Temple and Schur bounds for V₄ as a square

All 4 sites are V⁴⁺ (s = 1/2). H = Σ J Sᵢ·Sⱼ over 4 bonds (model values, cm⁻¹):
J = 150 on 1–4
J = 120 on 3–4
J = 40 on 1–2
J = 35 on 2–3
Bound E(S), the lowest energy of total spin S, and find the ground state's spin.

Bounds are rounded outwards (lower ones down, upper ones up), and the squared elements w and the terms of Schur's sum are rounded up. Errors and differences come from the printed numbers.

With S(…) summing spins, H is H₀ = 120 S(1,3)·S₄ + 35 S(1,3,4)·S₂ plus V = 5 S₁·S₂ + 30 S₁·S₄ − 35 S₂·S₄. If S(1,3) and S(1,3,4) have spins a and b, H₀ has Kambe's levels ε = −60 a(a+1) + 42.5 b(b+1) + 17.5 S(S+1) − 58.125. Piece by piece,
  5 S₁·S(2,4) ≥ −5×(1/2)×(1 + 1) = −5
  25 S₁·S₄ ≥ −25×(1/2)×(1/2 + 1) = −18.75
  −35 S₂·S₄ ≥ −35×(1/2)×(1/2) = −8.75
Pairs in several pieces get their full J: 25 + 5 = 30 on 1–4. So V ≥ −5 − 18.75 − 8.75 = −32.5.

By Weyl, a sector's nth level is at least its nth ε − 32.5; ρ is this bound for n = 2. Its first Kambe state has ⟨H⟩ = η ≥ E, where each bond of V adds J × projection factors × the dot product of the groups it joins. V's squared elements w to other states follow from 6j symbols, and only nonzero ones are listed. Temple gives E ≥ η − Σw/(ρ − η) if η < ρ. The Schur complement gives E ≥ L if L < ρ and Σ w/(ε − 32.5 − L) ≤ η − L.

S = 1, 3 multiplets: (a, b) = (1, 1/2) at ε = −111.25, (0, 1/2) at 8.75, (1, 3/2) at 16.25.
  η = −111.25 + 5×(2/3)×(1/4) + 30×(1/2)×(−1) − 35×(−1/3)×(1/4) = −122.5, and ρ = −23.75.
  To (0, 1/2) at 8.75: w = (5 + 3×30)²×1/48 < 188.1
  To (1, 3/2) at 16.25: w = (5 + 2×35)²×1/18 = 312.5
  Temple: E ≥ −122.5 − 500.6/98.75 ≥ −127.57.
  Schur: L = −127.14 works, as 188.1/103.39 + 312.5/110.89 ≤ 1.82 + 2.819 = 4.639 ≤ 4.64.

S = 0, 2 multiplets: (a, b) = (1, 1/2) at ε = −146.25, (0, 1/2) at −26.25.
  η = −146.25 + 5×(2/3)×(−3/4) + 30×(1/2)×(−1) − 35×(−1/3)×(−3/4) = −172.5, and ρ = −58.75.
  To (0, 1/2) at −26.25: w = (5 − 30)²×3/16 < 117.2
  Temple: E ≥ −172.5 − 117.2/113.75 ≥ −173.54.
  Schur: L = −173.53 works, as 117.2/114.78 ≤ 1.022 ≤ 1.03.

Diagonalization certifies −125.969 ≤ E(1) ≤ −125.968. Errors from that upper end, relative to η − E ≈ −122.5 + 125.968 = 3.468, with Schur and Ritz keeping the lowest Kambe states exactly:
  Weyl: ≥ −143.75 (513%)
  Temple: ≥ −127.57 (46%)
  1 state: ≥ −127.14 (34%), ≤ −122.5 (100%)
  2 states: ≥ −126.88 (26%), ≤ −124.01 (56%)
Second-order perturbation theory, −122.5 − 188.1/120 − 312.5/127.5 ≈ −126.52, is too low by 16% of η − E.

For other spins Weyl gives E(2) ≥ 53.75 from (1, 3/2). So S = 0 is lowest, by between −125.969 + 172.5 = 46.531 and −125.968 + 173.53 = 47.562 cm⁻¹.